Gap of an XYZ ferromagnet at its factorizing field on the square lattice

Spins ½ sit on the square lattice (each site has 4 neighbours). H sums a term h over the bonds: P + (1/2)Q, where P projects on |↑↑⟩ − 2|↓↓⟩ and Q on the singlet. Bound the least nonzero level Δ in the limit of large tori.

All bounds are rounded outwards (lower ones down, upper ones up). The percentage width comes from the printed bounds.

In Pauli matrices, h = 3/8 − (13/40)XX′ + (3/40)YY′ + (1/8)ZZ′ − (3/20)(Z + Z′). The two uniform products of |↑⟩ ± (√2/2)|↓⟩ have zero energy, and overlap by 1/3 per site.

Upper bounds. Call one ground state's spin 0 and the orthogonal spin 1. Then h gives 01 the energy 13/20 and 11 the energy 1/5, with amplitude 3/20 for 01 ↔ 10 and −√2/5 for 01 ↔ 11. Waves of a few flips become orthogonal to both ground states on large tori. One flip spread evenly over all sites costs 4 × 4/5 = 16/5. The normalized uniform waves of one flip and two on bonds have the matrix [[16/5,−4/5], [−4/5,41/10]], whose lowest level gives Δ ≤ 2.74. The best one-flip Bloch wave found gives Δ ≤ 2.01. Allowing up to 5 moves away from one flip gains nothing in the first 3 digits.

Lower bounds come from H² ≥ γH. In H², products of disjoint bonds are ≥ 0, and adjacent ones obey {h,h′} ≥ −c(h + h′), with c set by the worse parity sector of three spins:
on ↓↑↑, ↑↓↑, ↑↑↓, ↓↓↓: h + h′ = [[9,−5,0,−8], [−5,10,−5,0], [0,−5,9,−8], [−8,0,−8,32]]/20, {h,h′} = [[40,−45,89,−168], [−45,50,−45,80], [89,−45,40,−168], [−168,80,−168,512]]/400, c = 49/180
Also (1/2)h ≤ h² ≤ h. So each bond is left with γ = 1/2 − 6 × 49/180 ≈ −1.1, which proves nothing.

Knabe's argument squares the star of bonds at each site, which counts each adjacent pair once and each h² twice. The star of 4 has gap ≥ 0.541 (a root of 400x⁴ − 2760x³ + 6257x² − 5346x + 1464). Then each bond is left with γ = 0.541 + 0.541 − 1, and Δ ≥ 0.082.
The squares of bonds have gap 9/10. Square each instead, correct the count of h², and pay c for the adjacent pairs left over. Then each bond is left with γ = 2 × 0.9 − 1 − 2 × 49/180, and Δ ≥ 23/90.

A semidefinite program instead splits H² − γH, sharing out its nearby products and each P and Q among clusters so that every cluster's operator is ≥ 0:
clusters added | shapes so far | unknown weights | Δ ≥ | seconds
three connected sites | 2 | 4 | fails (≈ −0.91) | 0.01
a site with its neighbours and all their mutual bonds | 3 | 8 | 0.377 | 0.04
loops of 4 sites | 4 | 12 | 0.817 | 0.06
all connected sets of 4 | 8 | 39 | 0.817 | 0.1
all connected sets of 5 | 19 | 165 | 0.996 | 0.4
two loops with a common bond, up to 7 sites | 20 | 179 | 1.39 | 0.4
Without the products of disjoint bonds, the last row would give 0.377.

So 1.39 ≤ Δ ≤ 2.01, a width of 31% of the upper bound.